Band bottom of a hexagonal array of quantum dots with space group P6₃/mmc

A particle in the infinite continuum has H = −∇²/(4π²) + V. The cell is spanned by two unit vectors 120° apart and a perpendicular one of length 1.6. With centres in fractional coordinates, V = −2.5 in balls of radius 0.36 centred at (1/3, 2/3, 1/4) and (2/3, 1/3, 3/4); and V = 0 elsewhere. Bound its least energy E₀.

Bounds are rounded outwards (lower ones down, upper ones up), and each term in a sum's upper bound is rounded up. Percentage widths come from the printed numbers.

The balls fill f = 2×(4π/3)×0.36³/(1.6×√3/2) ≈ 0.282082 of the cell. So ⟨V⟩ ≈ −0.70521, its variance is σ² ≈ 1.2657, and −2.5 ≤ E₀ ≤ −0.705. Wave vectors are listed in the reciprocal basis, so exp(2πi G·r) is periodic for integers G = (h, j, l), and |G|² = (4/3)[h² + hj + j² + (75/256)l²]. The ground state is periodic, and every wave but the constant has kinetic energy t = |G|² ≥ 0.390625. Temple's bound fails, since 0.390625 − 2.5 doesn't exceed ⟨V⟩. Capping all those t at 0.390625 lowers H to 0.390625 + V minus 0.390625 times the projector on the constant. So E is a lower bound if 0.390625 + V − E is positive, with harmonic mean at least 0.390625. At E = −2.233 that mean is 1/(0.282082/0.123625 + 0.717918/2.623625) ≈ 0.3913.

The Fourier coefficients are V(G) = V f F S, where F = 3(sin x − x cos x)/x³ at x = 2π|G| × radius, and S is the mean of exp(−2πi G·r) over the centres. Let w sum |V(G)|² over a set of equivalent G, so that by Parseval the w total σ². Among the first shells, it vanishes for (0, 0, 1), (0, 0, 3) and (1, 1, 1). Off the constant, H ≥ t − 2.5, so by the Schur complement any E below −2.109375 with Σ w/(t − 2.5 − E) ≤ ⟨V⟩ − E is a lower bound. Try E = −2.11, with F and w calculated from unrounded values:

G | count | t | x | F | S | w | w/(t − 0.39) ≤
(1, 0, 0) | 6 | 4/3 | 2.61 | 0.465 | −0.5 | 0.16100 | 0.1707
(0, 0, 2) | 2 | 1.5625 | 2.83 | 0.398 | −1 | 0.15748 | 0.1344
(1, 0, 1) | 12 | 331/192 | 2.97 | 0.355 | −0.866 | 0.56306 | 0.4221
(1, 0, 2) | 12 | 139/48 | 3.85 | 0.120 | 0.5 | 0.02137 | 0.0086
(1, 1, 0) | 6 | 4 | 4.52 | −0.004 | 1 | 5.68×10⁻⁵ | 0.0001

The remaining 0.36273, or 29% of σ², has t ≥ 931/192 and adds at most 0.0814. The total, 0.8173, is under ⟨V⟩ − E ≥ 1.4047, so E₀ ≥ −2.11, which beats −2.233.

In real space, cut out a ball of radius 0.493 around each dot, with a free (Neumann) wall, which can only lower the energy. These don't overlap, and H ≥ 0 between them. At E = −1.517 the radial solution sin(qr)/r has q ≈ 6.230, no node, and u′/u ≈ −7.73 at r = 0.36. The outer solution, with decay rate 7.739 and no slope at the wall, has the lower value −7.74 there. Joined, they make a positive u with Hu ≥ Eu, so E₀ ≥ −1.517, which is better than −2.11.

Now keep all waves below t = Λ, and write [g] for a function's matrix in them. Schur's bound subtracts ([V²] − [V]²)/(Λ − 2.5 − E) from [V]. Capping the kinetic energy at Λ replaces [V] by [1/(Λ + V − E)]⁻¹ − Λ + E, since a positive g is at least [1/g]⁻¹. Either way, E is a lower bound if t plus that matrix has no eigenvalue below E.

waves | Λ | Ritz (upper) | Schur | capped | width/(⟨V⟩ − E₀) | time
1 | 0.391 | −0.70 | −2.74 | −2.24 | 210% | 4 ms
23 | 2.90 | −1.38 | −1.64 | −1.52 | 19% | 5 ms
43 | 4.39 | −1.425 | −1.509 | −1.485 | 8.2% | 7 ms
135 | 8.85 | −1.428 | −1.463 | −1.457 | 4.0% | 25 ms
391 | 52/3 | −1.4364 | −1.4472 | −1.4463 | 1.3% | 0.2 s
989 | 31.1 | −1.4393 | −1.4431 | −1.4430 | 0.50% | 2.3 s

So −1.4430 ≤ E₀ ≤ −1.4393. The table's percentages take ⟨V⟩ − E₀ as 0.73409. From 135 waves on, the width falls about as Λ^−1.6. The Ritz state has kinetic energy 0.61, and 82% of its weight in the balls, which fill 28%.

Second-order perturbation theory has Σw/t ≈ 0.12075 + 0.10079 + 0.32661 + 0.00738 + 0.00001, plus at most 0.0749. Its energy, in [−1.336, −1.260], is provably too high.

At other strengths:

V scaled by | ⟨V⟩ | capped, one wave | E₀ from 391 waves
−1 | 0.705 | 0.098 | [0.3677, 0.3743]
0.25 | −0.176 | −0.405 | [−0.2187, −0.2178]
1 | −0.705 | −2.233 | [−1.4463, −1.4364]
4 | −2.821 | −9.723 | [−8.554, −8.506]